The Neumann gap of a polyomino of 23 squares

· A B · · · · · ·
· · C · · · · · ·
· · D · E · · · ·
· F G · H I · · ·
· J K L M N O P ·
Q R · · · S T U V
· · · · · W · · ·

With ∂ψ/∂n = 0 on the boundary of these 23 unit squares, the continuum −∇² has λ₁ = 0. Bound λ₂. Where does the comparison with a graph lose?

Bounds are rounded outwards (lower ones down, upper ones up). Widths come from the printed bounds.

Let m be the mean of ψ on a square. Over adjacent pairs, Σ(m − m′)² ≤ ∫|∇ψ|², and the variance within the squares is at most ∫|∇ψ|²/π². Adding the variances between and within them gives 1/λ₂ ≤ 1/a + 1/π², where a is the gap of the squares' graph Laplacian.

Dropping FJ, IN, ST and TU leaves a tree. Join every pair of squares by its path. By Cauchy–Schwarz, 23/a is at most the largest total length of the paths through one link.

link | smaller side | sizes | each side's summed distances to it | total length
LM | ABCDFGJKLQR | 11, 12 | 33, 28 | 11×12 + 12×33 + 11×28 = 836
KL | ABCDFGJKQR | 10, 13 | 23, 40 | 10×13 + 13×23 + 10×40 = 829
MN | NOPSTUVW | 8, 15 | 15, 49 | 8×15 + 15×15 + 8×49 = 737
GK | ABCDFG | 6, 17 | 11, 59 | 6×17 + 17×11 + 6×59 = 643
NO | OPTUV | 5, 18 | 7, 67 | 5×18 + 18×7 + 5×67 = 551
DG | ABCD | 4, 19 | 6, 77 | 4×19 + 19×6 + 4×77 = 498
CD | ABC | 3, 20 | 3, 96 | 3×20 + 20×3 + 3×96 = 408
OP | PUV | 3, 20 | 3, 86 | 3×20 + 20×3 + 3×86 = 378
JK | JQR | 3, 20 | 3, 70 | 3×20 + 20×3 + 3×70 = 330
HM | EHI | 3, 20 | 2, 67 | 3×20 + 20×2 + 3×67 = 301
BC | AB | 2, 21 | 1, 116 | 2×21 + 21×1 + 2×116 = 295
PU | UV | 2, 21 | 1, 106 | 2×21 + 21×1 + 2×106 = 275
JR | QR | 2, 21 | 1, 90 | 2×21 + 21×1 + 2×90 = 243
NS | SW | 2, 21 | 1, 76 | 2×21 + 21×1 + 2×76 = 215
AB | A | 1, 22 | 0, 137 | 22 + 137 = 159
UV | V | 1, 22 | 0, 127 | 22 + 127 = 149
QR | Q | 1, 22 | 0, 111 | 22 + 111 = 133
SW | W | 1, 22 | 0, 97 | 22 + 97 = 119
OT | T | 1, 22 | 0, 91 | 22 + 91 = 113
EH | E | 1, 22 | 0, 88 | 22 + 88 = 110
HI | I | 1, 22 | 0, 88 | 22 + 88 = 110
FG | F | 1, 22 | 0, 86 | 22 + 86 = 108

So a ≥ 23/836 and λ₂ ≥ 0.0274. The full Laplacian has the diagonal (1, 2, 2, 2, 1, 2, 3, 3, 2, 3, 3, 2, 3, 4, 3, 2, 1, 2, 3, 3, 3, 1, 1). With 0.0492 taken off it, the pivots are 0.951, 0.899, 0.839, 0.758, 0.951, 1.95, 1.12, 1.90, 1.42, 2.20, 1.09, 1.04, 1.26, 1.76, 2.38, 1.53, 0.951, −0.877, 2.46, 1.87, 1.40, 0.236, 0.00017. Only R's is negative, so a > 0.0492 and λ₂ ≥ 0.0489. From above, try a bilinear ψ with these corner values:

  ·  23  23  22   ·   ·   ·   ·   ·   ·
  ·  23  22  21   ·   ·   ·   ·   ·   ·
  ·   ·  18  18  −9  −9   ·   ·   ·   ·
  ·  12  13  14  −9  −9 −10   ·   ·   ·
  ·  12  11   7  −5  −9 −12 −15 −16   ·
 12  12  10   4  −2 −10 −13 −15 −16 −17
 12  12  12   ·   · −14 −14 −15 −16 −17
  ·   ·   ·   ·   · −14 −14   ·   ·   ·

Summed from A to W, ∫|∇ψ|² = (4 + 12 + 76 + 124 + 0 + 10 + 160 + 64 + 34 + 16 + 178 + 522 + 238 + 60 + 40 + 6 + 0 + 16 + 60 + 16 + 6 + 6 + 0)/6 = 824/3, ∫ψ² = (18634 + 17430 + 14080 + 8992 + 2916 + 5188 + 4630 + 2332 + 3616 + 4564 + 2392 + 288 + 1636 + 4386 + 6826 + 8652 + 5184 + 4768 + 5880 + 7318 + 8652 + 9804 + 7056)/36 = 38806/9 and ∫ψ = 1/2. Without its mean, ψ gives λ₂ ≤ 0.0638. On triangles of diameter h, Crouzeix–Raviart elements with Liu's correction, and conforming linear ones, give these lower and upper bounds:

h | edges | lower | upper | width/upper | time
1 | 158 | 0.0521 | 0.0645 | 19% | 10 ms
1/2 | 592 | 0.0555 | 0.0606 | 8.4% | 30 ms
1/4 | 2288 | 0.0570 | 0.0591 | 3.6% | 60 ms
1/8 | 8992 | 0.05763 | 0.05842 | 1.4% | 0.5 s (also bounding λ₃ to λ₆)

Test each step on an accurate normalized trial state, of energy 0.05802 (uncertified). Its Σ(m − m′)² is 0.049733, which is 86% of that energy. Its means carry 99.56% of the norm, and their Rayleigh quotient on the graph is 0.0500, against a ≈ 0.0492. The largest jumps in m are 0.11 at LM, 0.11 at KL, 0.069 at MN and 0.065 at DG.